Is there a complete gap above band 2 of a hexagonal lattice with space group P3̄1c?

An atom in the infinite continuum has H = −∇² + V with

V = 1.5 [sin x − sin y − sin(x − y)] sin z + 0.4 [cos(2x − y + 2z) + cos(x − 2y − 2z) + cos(x + y − 2z)].

The coordinates are the phases bᵢ·r of the cell's reciprocal basis, so ∇² = ∂x² + ∂x∂y + ∂y² + 0.5∂z², with energies in units of ħ²b₁²/2m. Reciprocal vectors G = (h, j, l) have integer entries, and |G|² = h² + hj + j² + 0.5l². Bound Δ = min E₃(k) − max E₂(k), over the whole Brillouin zone of the primitive cell. Γ is the point k = 0.

Bounds are rounded outwards (lower ones down, upper ones up), and squared distances are rounded up. Percentages and bounds on Δ come from the printed numbers, unless marked “before rounding” or “by slope”.

Term by term V ≥ −(1.5×3 + 0.4×3) = −5.7, and subdividing the cell proves V ≥ v = −5.1. Treated as separate oscillators (uncertified), the wells give Δ ≈ 2.7.

well at (in units of π) | per primitive cell | V | curvatures κ | quanta √(2κ) | lowest level
(4/3, 2/3, 1/2) | 2 | −5.10 | 3.75, 3.75, 4.35 | 2.74, 2.74, 2.95 | −0.89
(0, 0, 1/2) | 2 | −1.20 | 1.80, 1.80, 2.40 | 1.90, 1.90, 2.19 | 1.80

Symmetry and time reversal leave 1/12 of the zone, a polyhedron with corners A = (0, 0, 1/2), A′ = (0, 0, −1/2), L = (1/2, 0, 1/2), L′ = (1/2, 0, −1/2), H = (1/3, 1/3, 1/2) and H′ = (1/3, 1/3, −1/2), where |k|² ≤ 11/24. Plane waves up to a cutoff give upper bounds. On the rest H(k) ≥ d(G) = (|G| − |k|max)² − 5.1. If every d exceeds 0.2, subtracting Σ V|G⟩⟨G|V/(d − 0.2) over them (Schur) gives a lower matrix, whose levels below 0.2 are lower bounds at every k. Where a coarse search puts the edges, the two matrices give:

G² up to | waves | least d | E₂ at Γ | E₃ at K = (1/3, 1/3, 0)
2 | 23 | (√3 − 0.677)² − 5.1 ≈ −4.0 | ≤ −0.81, no lower bound | ≤ 0.27, no lower bound
4.5 | 73 | (√5 − 0.677)² − 5.1 ≈ −2.7 | ≤ −1.35, no lower bound | ≤ 0.04, no lower bound
7.5 | 157 | (√8 − 0.677)² − 5.1 ≈ −0.5 | ≤ −1.51, no lower bound | ≤ −0.01, no lower bound
11.5 | 273 | (√12 − 0.677)² − 5.1 ≈ 2.7 | [−1.565, −1.543] | [−0.063, −0.047]
16 | 443 | (√16.5 − 0.677)² − 5.1 ≈ 6.4 | [−1.5493, −1.5479] | [−0.0537, −0.0515]

With 443 waves, the symmetry points and corners show that Δ ≤ −0.05 + 1.55 = 1.5:

k | levels for V = 0 | lower bands, roughly | E₂ | E₃
Γ | 0, 1/2 (×2) | −1.6 | [−1.55, −1.54] | [0.02, 0.03]
A | 1/8 (×2), 9/8 (×14) | −1.6 | [−1.57, −1.56] | [0.12, 0.13]
M = (1/2, 0, 0) | 1/4 (×2), 3/4 (×6) | −1.6 | [−1.56, −1.55] | [−0.04, −0.03]
K = (1/3, 1/3, 0) | 1/3 (×3) | −1.6 | [−1.56, −1.55] | [−0.06, −0.05]
L | 3/8 (×4) | −1.6 | [−1.56, −1.55] | [0.00, 0.01]
H | 11/24 (×6) | −1.6 | [−1.56, −1.55] | [0.03, 0.04]

In between, use that H(k) − |k|² is affine in k. Cut the domain into eight cells and freeze the two lowest states of each centre. Their top Ritz value is at least E₂ and convex in k, so the corners prove E₂ ≤ −1.33:

corners (worst 6 cells) | top Ritz value there
(1/6, 1/6, 0), L, L′, H′ | −1.50, −1.33, −1.46, −1.44
(1/6, 1/6, 0), L, H, H′ | −1.50, −1.44, −1.46, −1.34
A, A′, (1/4, 0, 0), (1/6, 1/6, 0) | −1.40, −1.40, −1.53, −1.52
(1/4, 0, 0), L, L′, (1/6, 1/6, 0) | −1.53, −1.41, −1.41, −1.52
(1/6, 1/6, 0), A′, L′, H′ | −1.47, −1.44, −1.50, −1.47
A, L, H, (1/6, 1/6, 0) | −1.44, −1.50, −1.47, −1.47

For E₃, cut the domain afresh, and in each cell add to the lower matrix a large multiple of the projector on the centre's two lowest states. That has rank two, so the least eigenvalue μ is still at most E₃. For any point c, μ − |k − c|² is concave in k, so its least value at the corners bounds the whole cell. With rounded entries this gives E₃ ≥ −0.20:

corners (worst 6 cells) | μ there | c | squared distance to c | least difference
(1/4, 0, 0), L, L′, (1/6, 1/6, 0) | 0.02, −0.07, −0.07, 0.00 | (0.5, 0, 0) | 0.07, 0.13, 0.13, 0.09 | −0.20
(1/6, 1/6, 0), L, H, H′ | −0.01, −0.03, 0.00, −0.06 | (0.41, 0.18, −0.03) | 0.07, 0.17, 0.16, 0.13 | −0.20
(1/6, 1/6, 0), L, L′, H′ | −0.01, −0.08, −0.03, −0.02 | (0.43, 0.15, 0.05) | 0.07, 0.12, 0.17, 0.18 | −0.20
A, A′, (1/4, 0, 0), (1/6, 1/6, 0) | 0.00, 0.00, 0.02, 0.00 | (0, 0, 0) | 0.13, 0.13, 0.07, 0.09 | −0.13
(1/4, 0, 0), A′, L′, (1/6, 1/6, 0) | 0.03, 0.06, −0.08, 0.00 | (0.37, 0.04, −0.37) | 0.09, 0.17, 0.03, 0.11 | −0.11
A, L, (1/4, 0, 0), (1/6, 1/6, 0) | 0.06, −0.07, 0.03, 0.00 | (0.36, 0.04, 0.37) | 0.16, 0.03, 0.09, 0.10 | −0.10

Conversely, E₂ ≥ −1.5493 at Γ and E₃ ≤ −0.0515 at K = (1/3, 1/3, 0), so Δ ≤ 1.4978. The slack is the distance to that, as a share of its size. Now bisect the worst cell repeatedly, each half keeping its parent's bound if that is better. Here the corner values and distances aren't rounded. For comparison, the last column uses only that √(E + 5.1) has slope at most 1 in k, with at least as many cells.

cells | max E₂ ≤ | min E₃ ≥ | Δ ≥ | slack | time | Δ ≥, by slope
3 + 3 | −1.18 | −0.33 | 0.85 | 43% | 0.4 s | −3.32
8 + 8 | −1.33 | −0.20 | 1.13 | 25% | 1.4 s | −2.29
40 + 40 | −1.489 | −0.064 | 1.425 | 4.9% | 7.6 s | −0.55
200 + 200 | −1.533 | −0.054 | 1.479 | 1.3% | 45 s | 0.40
800 + 200 | −1.5448 | −0.0538 | 1.4910 | 0.45% | 63 s | 0.84

So 1.4910 ≤ Δ ≤ 1.4978, and the gap is complete. Before rounding, the cutoff's uncertainty in the two levels behind the upper bound makes up 53% of this interval. The cells that could still hold the edges are too spread out to locate them. The oscillator estimate is about 1.8 times the gap.

The same proof at other depths gives:

V scaled by | max E₂ | min E₃ | Δ
0.25 | [0.28, 0.31] | [0.31, 0.32] | [0.00, 0.04]
0.5 | [−0.21, −0.19] | [0.25, 0.26] | [0.44, 0.47]
0.75 | [−0.84, −0.82] | [0.14, 0.15] | [0.96, 0.99]
1 | [−1.5493, −1.5448] | [−0.0538, −0.0515] | [1.4910, 1.4978]